Three spin-½ fermions in a quartic double well, in one dimension

Three spin-½ fermions (ħ = m = 1) move in the continuum on the whole line, in the potential v(x) = 0.02x⁴ − 0.12x². They have the Gaussian repulsion w(r) = 0.5 exp(−r²). E is the lowest doublet, and E′ the lowest quartet.

Bounds, including those on v, orbital energies and Onsager's cost, are rounded outwards (lower ones down, upper ones up); a tiny safety margin can shift even round values. Tabulated gaps come from the printed numbers.

Cutting the line at ±6 with Neumann conditions can only lower E, and v ≥ 21.599 outside. With one, two or three particles out there, their repulsion dropped and the rest bounded as below, the energy is at least 0.171 + 21.599 = 21.770, 0.018 + 2 × 21.599 = 43.216 or 3 × 21.599 = 64.797. So a lower bound for |x| < 6 holds on the whole line, up to 21.770.

Inside the cuts, orbitals 1 to 5 have energies of at least 0.018, 0.282, 0.805, 1.409, 2.099. Dropping w gives E ≥ 2 × 0.018 + 0.282 = 0.318.

Onsager: w is positive definite, so the three particles with countercharges 0.9, 0.8 and 0.9 at −1.75, 0 and 1.75 have energy ≥ 0, self-terms included. In place of their repulsion, v gains 0.9w(|x + 1.75|) + 0.8w(|x|) + 0.9w(|x − 1.75|), at a cost of ½(3 + 0.9² + 0.8² + 0.9²)w(0) + 1.44w(1.75) + 0.81w(3.5) ≤ 1.349. The new levels inside the cuts give E ≥ 2 × 0.424 + 0.653 − 1.349 = 0.152, worse than dropping w.

A preliminary trial state gives E ≤ 0.62. Bazley's inequality w ≥ P[P(w + c)⁻¹P]⁻¹P − c holds for any projection P and shift c > 0. If P keeps the orbital products with energy under the cutoff 0.62 + 3c, all others stay at or above 0.62, and a finite matrix gives the bound. Projected singly, the pairs in the orbitals (1,1,2), even or odd under exchange, would trade means for harmonic means:
pair | number | ⟨w⟩ | 1/⟨1/(w + 0.05)⟩ − 0.05
(1,1) even | 1 | 0.169 | 0.051
(1,2) odd | 1.5 | 0.128 − 0.105 ≈ 0.023 | 0.008
(1,2) even | 0.5 | 0.128 + 0.105 ≈ 0.233 | 0.094
First order is about 0.318 + 0.169 + 1.5 × 0.023 + 0.5 × 0.233 ≈ 0.638. The cutoff 0.77 keeps two doublets and gives 0.428. The best trial state's main configurations in the first eight orbitals have these uncertified weights.
orbitals | energy | in that matrix's lowest state | in the best trial state
(1,1,2) | 2 × 0.018 + 0.282 = 0.318 | 1.0000 | 0.9798
(1,2,3) | 0.018 + 0.282 + 0.805 = 1.105 | left out | 0.0116
(1,1,4) | 2 × 0.018 + 1.409 = 1.445 | left out | 0.0028
(2,3,3) | 0.282 + 2 × 0.805 = 1.892 | left out | 0.0027
(1,2,5) | 0.018 + 0.282 + 2.099 = 2.399 | left out | 0.0008
(1,3,4) | 0.018 + 0.805 + 1.409 = 2.232 | left out | 0.0007
(2,2,4) | 2 × 0.282 + 1.409 = 1.973 | left out | 0.0005
all others | – | under 0.0005 | 0.0011

Rayleigh–Ritz with walls at ±6 gives upper bounds, and gaps are relative to w's effect, 0.294.
c | cutoff | Neumann states | lower | upper | gap | time
0.05 | 0.77 | 2 | 0.42 | 0.64 | 75% | 30 ms
0.3 | 1.52 | 7 | 0.566 | 0.624 | 20% | 30 ms
0.7 | 2.72 | 20 | 0.601 | 0.616 | 5.1% | 40 ms
1.5 | 5.12 | 70 | 0.6108 | 0.6124 | 0.54% | 40 ms
3 | 9.62 | 238 | 0.611894 | 0.611987 | 0.032% | 80 ms
7 | 21.62 | 1278 | 0.6119574 | 0.6119607 | 0.0011% | 1.2 s
At the fixed cutoff 9.62, c = 0.15 gives 0.610835, c = 1.5 gives 0.611812, c = 3 gives 0.611894 and c = 3.3 gives only the omitted states' 9.62 − 3 × 3.3 = −0.28. Altogether 0.6119574 ≤ E ≤ 0.6119607. Even without w, the enclosures of the orbital energies would leave a gap of 3.0×10⁻⁶.

The same method encloses the other state.
state | bound without w (inside the cuts) | main orbitals and weight | lower | upper | minus E
lowest quartet | 1.105 | (1,2,3), over 99% | 1.215517 | 1.215529 | [0.6035563, 0.6035716]

Other repulsions give:
w | E | E′ − E
0.05 exp(−r²) | [0.34996, 0.34997] | [0.76691, 0.76693]
0.125 exp(−r²) | [0.39641, 0.39642] | [0.73753, 0.73756]
0.25 exp(−r²) | [0.47128, 0.47130] | [0.69053, 0.69056]
0.75 exp(−r²) | [0.74112, 0.74114] | [0.52547, 0.52550]